Raising a lower bound with dressed operators: one C–H σ bond and one C–S π bond of the cation C[CH+]SC with its C2–H8 bond stretched to 1.20 Å

The cation C₃H₇S⁺ (SMILES C[CH+]SC, with its heavy atoms numbered from the left), with its C2–H8 bond stretched from 1.09 to 1.20 Å. Bond lengths in Å: C2–S 1.64. We keep 4 electrons in 4 atom-centred combinations of RHF/6-31G* orbitals, and freeze the other 36. They are 1 = sp(C2→H8), 2 = s(H8), 3 = p(C2), 4 = p(S).

Let a_p and b_p remove an up and a down electron from orbital p, and E_pq = a_p†a_q + b_p†b_q. Then H = Σ h_pq E_pq + ½ Σ (pq|rs) (E_pq E_rs − δ_qr E_ps) is defined by these rounded integrals, with h_pq = h_qp and (pq|rs) = (qp|rs) = (rs|pq). Any others are set to zero. That can drop small repulsion integrals, apart from their mean field, which we add to h. With that and the rounding, this H is only a model of the active space. Energies are in millihartree.
h11 = −1968, h22 = −1585, h33 = −1737, h44 = −1520, h12 = −364, h34 = −112
(11|11) = 796, (11|22) = 474, (11|33) = 598, (11|44) = 276, (22|22) = 794, (22|33) = 353, (22|44) = 208, (33|33) = 602, (33|44) = 285, (44|44) = 491
(12|12) = 13, (13|13) = 62, (23|23) = 3, (34|34) = 5
(11|34) = −13, (22|12) = 20, (22|34) = −3, (33|12) = −13, (33|34) = −8, (44|12) = −2, (44|34) = 2
(13|14) = −5

E₀ is the lowest energy of this finite-basis H for 4 electrons with total spin 0. ⟨H⟩ is linear in the moments γ_pq = ⟨E_pq⟩ and Γ(pq|rs) = ⟨E_pq E_rs⟩ − δ_qr γ_ps, the spin-free one- and two-electron reduced density matrices (RDMs). As H is real, we can take the state to be real, with γ_pq = γ_qp and Γ(pq|rs) = Γ(rs|pq) = Γ(qp|sr). Minimizing ⟨H⟩ over all values of the moments that meet a chosen set of necessary conditions is a semidefinite program, and gives a lower bound (the variational 2-RDM method, or bootstrap).

Our operators are the excitations E_pq, the triplet excitations M_pq = √6 b_p†a_q, the singlet pairs S_pq = b_q a_p + b_p a_q, the triplet pairs T_pq = √6 a_q a_p, the hole pairs S† and T†, and c_p = √2 a_p and c†. The square roots only clear fractions. Averaging a state over all directions of its spin leaves γ and Γ unchanged, so we always do so, for trial states too. Then γ and Γ determine the averages of our operators' products. Normal ordering gives
⟨S_pq†S_rs⟩ = Γ(pr|qs) + Γ(ps|qr)
⟨T_pq†T_rs⟩ = Γ(pr|qs) − Γ(ps|qr)
For holes, add 2δ_pq w_rs + 2δ_rs w_pq − δ_ps w_rq − δ_rq w_ps to each Γ(pq|rs), where w = δ − γ.

The N-representability conditions that we impose are:
- Sum rules, two for the number of electrons and one for the total spin: Σ γ_pp = 4, Σ_r Γ(pq|rr) = 3γ_pq and Σ_r Γ(pr|rq) = 0.
- Box bounds: 0 ≤ γ_pp ≤ 2, 0 ≤ Γ(pp|qq) ≤ 4, and any other γ is within ±1 and Γ within ±2.
- ⟨A†A⟩ ≥ 0 for each single operator A above.
- The square O†O has ⟨O†O⟩ ≥ 0 for every real combination O of the operators in a chosen basis, so that their moment matrix ⟨A†B⟩ is positive semidefinite. It has a block for each type of operator, and the constant 1 counts as type E. Complete blocks give the P (S, T), Q (S†, T†) and G (E, M) conditions.

This H is small enough to diagonalize, so we do that first. To make a trial state, we take the main kets of the exact lowest state, and optimize and round their amplitudes. This trial state, which we don't normalize, gives an upper bound. In its kets, pq creates the singlet pair a_p†b_q† + a_q†b_p†, and pp creates a_p†b_p†.
ψ = 100|11 44⟩ + 93|12 44⟩ + 75|12 34⟩ + 69|11 34⟩ + 55|22 44⟩ + 49|22 34⟩ + 26|12 33⟩ + 23|11 33⟩ + 20|22 33⟩ − 6|33 44⟩ + 5|13 24⟩
Its energy is U ≈ −5443.634, and its correlation energy, counted from the determinant of its most occupied natural orbitals, is 35. The orbitals hold 1.17, 0.83, 0.59 and 1.41 electrons. By the gap we mean U minus the lower bound, and by a gain or loss a rise or fall of the lower bound. We also solve with complete blocks beforehand, and use that bound and E₀ to judge our progress and decide when to stop.

We start with these operators in the basis:
Complete blocks: E, M
The bound is then −5449.88.

The solver's cost grows with the size of the moment matrix, so here we add dressed operators: fixed combinations of up to 6 terms, each of which takes only one row. To find candidates, we take the matrix that each block would have if it were complete, as 1 − θ times its value at the minimizer plus θ times its value in ψ. We search it for small submatrices with a negative eigenvalue, and round the lowest eigenvectors of the most promising. There are three ways to use each: imposing only its own square, adding it to the basis as one operator, so that it can mix with the others in its block, and adding each of its terms separately. Each way includes the one before. At each step we try each candidate as one operator, and keep the one that gains most. Afterwards we compare the three ways for the winner and a random sample of the others. Choices are made before rounding, and ties or very near ties are broken arbitrarily. Gains, losses and computed bounds follow from the rounded gaps, so a very small gain or loss shows as zero. Moments, matrix entries, weights and other diagnostics are each rounded from unrounded values, so they can disagree in the last digits, or show as zero when small. Numbers are computed in floating point unless they are called proved. Proved bounds are rounded outwards, and the windows between them come from the printed numbers, as do percentages. By the minimizer we mean the optimal moments, taken near their analytic centre if they aren't unique.

The dual solution is a certificate: it writes ⟨H⟩ as the bound plus nonnegative terms, such as weighted squares. A term's slack is its value in ψ, so the slacks add up to the gap and show where the bound, or ψ, falls short. In a tight certificate, an operator's square can therefore have a large weight only if the operator nearly annihilates ψ. A certificate's split into squares isn't unique, so squares that we quote in different places can come from different splits. If a square averages to −v at the minimizer, forcing it up to zero should raise the bound by about kv²/2, where k is its stiffness. A new operator often gains more than that, since it allows other squares too. One extra solve gives the stiffness of every square: 1/k = gᵀ(∇²Φ)⁻¹g, where g is the gradient of that average with respect to the independent moments, and Φ = −μ Σ log det is the interior-point solver's barrier, summed over the blocks and scalar inequalities, at the central path's point with μ = gap/200.

Step 1. The gap is 6.25. We try 13 candidates, and show 5.
Slack in each block or other part of the certificate, leaving out any that rounds to zero: single operators 0.3, E 3.2, M 2.8.
Terms with most slack, taking at most one from each block: the square of E13 + 0.91 E31 + 0.68 E23 + 0.57 E42 + … with weight 43 has 1.7; the square of M24 + 0.98 M14 + 0.67 M32 − 0.59 M23 + … with weight 10 has 1.5.
The minimizer has Γ(23|23) = −0.094 (−0.01 in ψ; coefficient 3 in ⟨H⟩, counting every term with this moment), Γ(11|22) = 0.60, Γ(12|21) = 0.60, Γ(12|22) = 0.364, Γ(13|23) = −0.050, Γ(22|22) = 0.221 and Γ(33|33) = 0.06. For O = S22 + 0.7 S33 − 0.5 S12,
⟨O†O⟩ = 2Γ(22|22) + 0.98Γ(33|33) + 0.25[Γ(11|22) + Γ(12|21)] + 2.8Γ(23|23) − 2Γ(12|22) − 1.4Γ(13|23) = 0.442 + 0.059 + 0.300 − 0.263 − 0.728 + 0.070 = −0.120, against 0.089 in ψ.
θ | O | ⟨O†O⟩ | in ψ | k | kv²/2 | gain from its square | as one operator | as separate terms
0 | S33 − 0.6 S12 + 0.6 S22 + 0.5 S11 − 0.2 S34 | −0.20 | 0.10 | 110 | 2.2 | 1.36 | 1.36 | 2.66
0 | S22 + 0.7 S33 − 0.5 S12 | −0.12 | 0.089 | 180 | 1.3 | 0.76 | 0.76 | 1.04
0 | S44† + 0.8 S11† + 0.8 S12† + 0.7 S34† + 0.6 S22† + 0.4 S33† | −0.36 | 0.13 | 27 | 1.7 | 1.02 | 1.02 | 3.47
0.7 | S12† + S44† + 0.8 S11† + 0.7 S34† + 0.5 S22† + 0.4 S33† | −0.33 | 0.018 | 60 | 3.3 | 2.32 | 2.32 | 3.47
0.7 | S44† + 0.7 S12† + 0.7 S22† + 0.3 S34† | −0.13 | 0.003 | 360 | 3.0 | 1.81 | 1.81 | 2.49
We keep S12† + S44† + 0.8 S11† + 0.7 S34† + 0.5 S22† + 0.4 S33†. The operator S33† + 1.6 S34† puts an electron into the bonding combination of p(C2) and p(S), φ3 + 1.6φ4 (where φ_p is orbital p), which already holds 1.96 electrons. So its square averages to only 0.10 in ψ, against 1.8 for S33† alone.

Step 2. The gap is 3.93. We try 11 candidates, and show 5.
Terms with most slack: the square of E13 + 0.39 E24 − 0.37 E32 + 0.3 E31 + … with weight 63 has 1.0; the square of M14 + 0.81 M24 + 0.67 M41 + 0.56 M31 + … with weight 9.3 has 0.9.
The off-diagonal moments that lower the minimizer's energy most, relative to ψ, are Γ(13|13) = −0.06 (−0.02 in ψ; coefficient 62 in ⟨H⟩), Γ(13|14) = 0.05 (0.01 in ψ; coefficient −10 in ⟨H⟩), Γ(12|22) = 0.369 (0.374 in ψ; coefficient 40 in ⟨H⟩) and Γ(12|12) = 0.364 (0.374 in ψ; coefficient 13 in ⟨H⟩).
The minimizer has Γ(11|11) = 0.580 (0.589 in ψ) and Γ(13|13) = −0.06 (−0.02 in ψ; coefficient 62 in ⟨H⟩). For A = S11†, B = S12† and C = S33†,
⟨A†A⟩ = 4 − 4γ11 + 2Γ(11|11) = 0.467
⟨A†B⟩ = −2γ12 + 2Γ(11|12) = −0.741, ⟨B†B⟩ = 2 − γ11 − γ22 + Γ(11|22) + Γ(12|21) = 1.184
⟨A†C⟩ = 2Γ(13|13) = −0.119, ⟨B†C⟩ = 2Γ(13|23) = −0.10, ⟨C†C⟩ = 4 − 4γ33 + 2Γ(33|33) = 1.76
So O = A + 0.6B + 0.1C has ⟨O†O⟩ = −0.014, against 0.014 in ψ.
θ | O | ⟨O†O⟩ | in ψ | k | kv²/2 | gain from its square | as one operator | as separate terms
0 | S33 − 0.7 S12 + 0.5 S11 + 0.5 S22 − 0.4 S34 | −0.085 | 0.011 | 110 | 0.40 | 0.50 | 0.50 | 0.89
0.7 | S33 − 0.8 S12 + 0.55 S11 + 0.4 S22 − 0.4 S34 | −0.070 | 0.0033 | 120 | 0.29 | 0.33 | 0.33 | 0.89
0 | S11† + S12† − S44† − 0.5 S34† + 0.4 S22† | −0.080 | 0.011 | 260 | 0.83 | 0.62 | 0.63 | 1.15
0 | S11† + 0.6 S12† + 0.1 S33† | −0.014 | 0.014 | 3700 | 0.36 | 0.26 | 0.26 | 0.34
0 | T12 + 0.6 T34 | −0.0058 | 0.0010 | 3000 | 0.05 | 0.07 | 0.07 | 0.13
We keep S11† + S12† − S44† − 0.5 S34† + 0.4 S22†. The operator S22† + 1.2 S12† puts an electron into the bonding combination of s(H8) and sp(C2→H8), φ2 + 1.2φ1, which already holds 1.97 electrons. So its square averages to only 0.054 in ψ, against 1.2 for S22† alone.

Step 3. The gap is 3.30. We try 13 candidates, and show 5.
The minimizer has Γ(14|23) = 0.046 (0.014 in ψ; coefficient 0 in ⟨H⟩). For A = T34† and B = T12†,
⟨A†A⟩ = 6 − 3γ33 − 3γ44 + Γ(33|44) − Γ(34|43) = 0
⟨A†B⟩ = Γ(13|24) − Γ(14|23) = −0.011, ⟨B†B⟩ = 6 − 3γ11 − 3γ22 + Γ(11|22) − Γ(12|21) = 0.005
So O = A + 0.8B has ⟨O†O⟩ = −0.014, against 0.0014 in ψ.
θ | O | ⟨O†O⟩ | in ψ | k | kv²/2 | gain from its square | as one operator | as separate terms
0 | S33 + 0.8 S11 − 0.7 S12 − 0.3 S34 | −0.089 | 0.010 | 210 | 0.83 | 0.66 | 0.66 | 0.87
0.7 | S33 + 0.7 S11 − 0.7 S12 − 0.35 S34 | −0.076 | 0.0024 | 290 | 0.84 | 0.67 | 0.67 | 0.87
0 | S22† + S44† + 0.9 S12† − 0.7 S33† − 0.64 S34† | −0.033 | 0.023 | 320 | 0.17 | 0.14 | 0.19 | 0.52
0.7 | T12 + 0.7 T34 | −0.013 | 0.0011 | 2900 | 0.25 | 0.18 | 0.18 | 0.23
0 | T34† + 0.8 T12† | −0.014 | 0.0014 | 2200 | 0.22 | 0.17 | 0.17 | 0.23
We keep S33 + 0.7 S11 − 0.7 S12 − 0.35 S34. The operator S12 − 0.8 S11 takes an electron from the antibonding combination of s(H8) and sp(C2→H8), φ2 − 0.8φ1, which holds only 0.03 electrons. So its square averages to only 0.049 in ψ, against 1.2 for S12 alone.

Step 4. The gap is 2.631. We try 10 candidates, and show 5.
The minimizer has Γ(13|13) = −0.0342 (−0.018 in ψ; coefficient 62 in ⟨H⟩), Γ(33|33) = 0.0652 (0.0681 in ψ), Γ(13|14) = 0.032 (0.012 in ψ; coefficient −10 in ⟨H⟩), Γ(11|11) = 0.59, Γ(33|34) = 0.1833, Γ(33|44) = 0.528 and Γ(34|43) = 0.525. For O = S33 − 0.35 S34 + 0.1 S11,
⟨O†O⟩ = 2Γ(33|33) + 0.1225[Γ(33|44) + Γ(34|43)] + 0.02Γ(11|11) − 1.4Γ(33|34) + 0.4Γ(13|13) − 0.14Γ(13|14) = 0.1304 + 0.1290 + 0.0118 − 0.2566 − 0.0137 − 0.0045 = −0.0036, against 0.0059 in ψ.
θ | O | ⟨O†O⟩ | in ψ | k | kv²/2 | gain from its square | as one operator | as separate terms
0.7 | S22 − S33 − 0.7 S12 + 0.26 S44 | −0.037 | 0.0042 | 300 | 0.21 | 0.132 | 0.134 | 0.271
0 | S33 − 0.35 S34 + 0.1 S11 | −0.0036 | 0.0059 | 9400 | 0.061 | 0.058 | 0.199 | 0.202
0.7 | S34† − 0.7 S12† − 0.7 S22† + 0.6 S33† + 0.5 S44† | −0.022 | 0.0032 | 370 | 0.090 | 0.059 | 0.072 | 0.385
0.7 | S34† − 0.94 S12† − 0.94 S22† + 0.73 S33† | −0.030 | 0.0062 | 220 | 0.10 | 0.071 | 0.072 | 0.385
0.7 | T34† + 0.8 T12† | −0.019 | 0.0014 | 740 | 0.13 | 0.108 | 0.108 | 0.123
We keep S33 − 0.35 S34 + 0.1 S11. To see why S33 and S34 go together, note that S33|12 33⟩ = S34|12 34⟩. These kets have amplitudes 26 and 75 in ψ, so they cancel in S33 − 0.35 S34. Its square averages to 0.0028 in ψ, against 0.14 for S33 alone.

Step 5. The gap is 2.432. We try 10 candidates, and show 5.
Slack by part: single operators 0.30, E 1.14, M 0.40, S 0.11, S† 0.48.
Terms with most slack: the square of E31 + 0.72 E42 − 0.53 E32 − 0.36 E13 + … with weight 41 has 0.6; the square of S12† + 0.89 S11† + 0.45 S22† + 0.22 S33† + … with weight 34 has 0.5; the square of M11 + 0.52 M22 + 0.46 M21 + 0.38 M44 + … with weight 49 has 0.23.
Off the diagonal, the energy is lowered most by Γ(13|13) = −0.031 (−0.018 in ψ; coefficient 62 in ⟨H⟩), Γ(13|31) = −0.373 (−0.361 in ψ; coefficient 62 in ⟨H⟩) and Γ(13|14) = 0.023 (0.012 in ψ; coefficient −10 in ⟨H⟩).
The minimizer has Γ(14|23) = 0.026 (0.014 in ψ; coefficient 0 in ⟨H⟩), Γ(11|22) = 0.584, Γ(12|21) = 0.584, Γ(13|24) = 0.014, Γ(33|44) = 0.527 and Γ(34|43) = 0.524. For O = T12 + 0.9 T34,
⟨O†O⟩ = [Γ(11|22) − Γ(12|21)] + 0.81[Γ(33|44) − Γ(34|43)] + 1.8[Γ(13|24) − Γ(14|23)] = 0.0000 + 0.0024 − 0.0216 = −0.0192, against 0.0018 in ψ.
θ | O | ⟨O†O⟩ | in ψ | k | kv²/2 | gain from its square | as one operator | as separate terms
0 | S34† + 0.9 S11† + 0.7 S44† − 0.6 S22† + 0.6 S33† | −0.026 | 0.0090 | 350 | 0.12 | 0.064 | 0.125 | 0.359
0.7 | S34† + S44† − 0.6 S12† − 0.6 S22† + 0.47 S33† | −0.019 | 0.0019 | 360 | 0.065 | 0.044 | 0.048 | 0.359
0.7 | T12 + 0.7 T34 | −0.015 | 0.0011 | 1000 | 0.11 | 0.114 | 0.114 | 0.135
0 | T12 + 0.9 T34 | −0.019 | 0.0018 | 630 | 0.11 | 0.106 | 0.106 | 0.135
0 | T34† + 0.9 T12† | −0.019 | 0.0018 | 630 | 0.11 | 0.106 | 0.106 | 0.135
We keep S34† + 0.9 S11† + 0.7 S44† − 0.6 S22† + 0.6 S33†. The operator S34† + 0.6 S33† puts an electron into the bonding combination of p(S) and p(C2), φ4 + 0.6φ3, which already holds 1.96 electrons. So its square averages to only 0.053 in ψ, against 1.0 for S34† alone.

Step 6. The gap is 2.307. We try 10 candidates, and show 5.
The minimizer has Γ(13|24) = 0.0082 (0.0115 in ψ; coefficient 0 in ⟨H⟩), Γ(34|43) = 0.524 (0.517 in ψ; coefficient 5 in ⟨H⟩), Γ(14|23) = 0.0166 (0.0141 in ψ; coefficient 0 in ⟨H⟩), Γ(11|22) = 0.586, Γ(12|21) = 0.586 and Γ(33|44) = 0.525. For O = T12 + 0.9 T34,
⟨O†O⟩ = [Γ(11|22) − Γ(12|21)] + 0.81[Γ(33|44) − Γ(34|43)] + 1.8[Γ(13|24) − Γ(14|23)] = 0.0000 + 0.0008 − 0.0151 = −0.0143, against 0.0018 in ψ.
θ | O | ⟨O†O⟩ | in ψ | k | kv²/2 | gain from its square | as one operator | as separate terms
0 | S44† + 0.8 S12† + 0.8 S22† − 0.24 S33† | −0.012 | 0.0036 | 1400 | 0.10 | 0.050 | 0.133 | 0.234
0.7 | S12† + 0.64 S22† + 0.6 S44† + 0.55 S11† − 0.12 S33† | −0.011 | 0.0008 | 2400 | 0.15 | 0.076 | 0.150 | 0.234
0.7 | S12† + 0.7 S11† + 0.56 S22† + 0.2 S44† | −0.0077 | 0.00080 | 8000 | 0.24 | 0.114 | 0.177 | 0.234
0 | T12 + 0.9 T34 | −0.014 | 0.0018 | 840 | 0.082 | 0.077 | 0.077 | 0.086
0.7 | T34† + 0.8 T12† | −0.013 | 0.0014 | 1100 | 0.093 | 0.078 | 0.078 | 0.086
We keep S12† + 0.7 S11† + 0.56 S22† + 0.2 S44†. The operator S11† + 0.8 S12† puts an electron into the bonding combination of sp(C2→H8) and s(H8), φ1 + 0.8φ2, which already holds 1.97 electrons. So its square averages to only 0.034 in ψ, against 0.49 for S11† alone.

With 6 dressed operators, the bound is −5445.764 and the gap is 2.130. We stop here, because the gap meets our target of 2.181. We did try 8 more candidates, which would have gained up to 0.141, but we leave them out. The operators' squares alone would leave a gap of 2.492, and their separate terms (10 operators) would leave 2.057.
For comparison, a greedy search with up to 6 plain operators picks these, with the gap after each: S12†, S22† and S44† → 4.12; S11† → 3.62; S33† → 2.876; S34† → 2.775.

Completing every block, which gives all of P, Q and G, would leave a gap of 1.750. Adding the T1 and T2 conditions as well, ⟨O†O + OO†⟩ ≥ 0 for every cubic O, would leave 0.028.

The sum-of-squares certificate for the conditions that we chose, rounded to rational numbers and verified in exact arithmetic, proves E₀ ≥ −5445.764. These are some of its main squares:
weight | operator | slack
386 | E22 + 0.34 E11 + 0.32 E12 − 1.63 + … | 0.30
253 | E11 + 0.64 E33 − 0.48 E12 − 1.56 + … | 0.10
59 | M11 + 0.61 M21 + 0.28 M22 + 0.23 M44 + … | 0.21
49 | E31 − 0.56 E32 − 0.55 E13 + 0.55 E42 + … | 0.68
25 | M12 + 0.99 M22 + 0.44 M44 − 0.38 M21 + … | 0.07
2.9 | M23 − 0.94 M41 + 0.89 M42 + 0.81 M13 + … | 0.05
The sum E11 + E22 counts the electrons in sp(C2→H8) and s(H8) together, and that number fluctuates much less than its parts: its variance is 0.0021 in ψ, against 0.39 for E11 alone.

With the trial state, we have proved −5445.764 ≤ E₀ ≤ −5443.633, a window of 2.131, or 6.1% of ψ's correlation energy. Our earlier diagonalization gave E₀ ≈ −5443.661, so the lower bound is off by 2.103 and the upper by 0.028.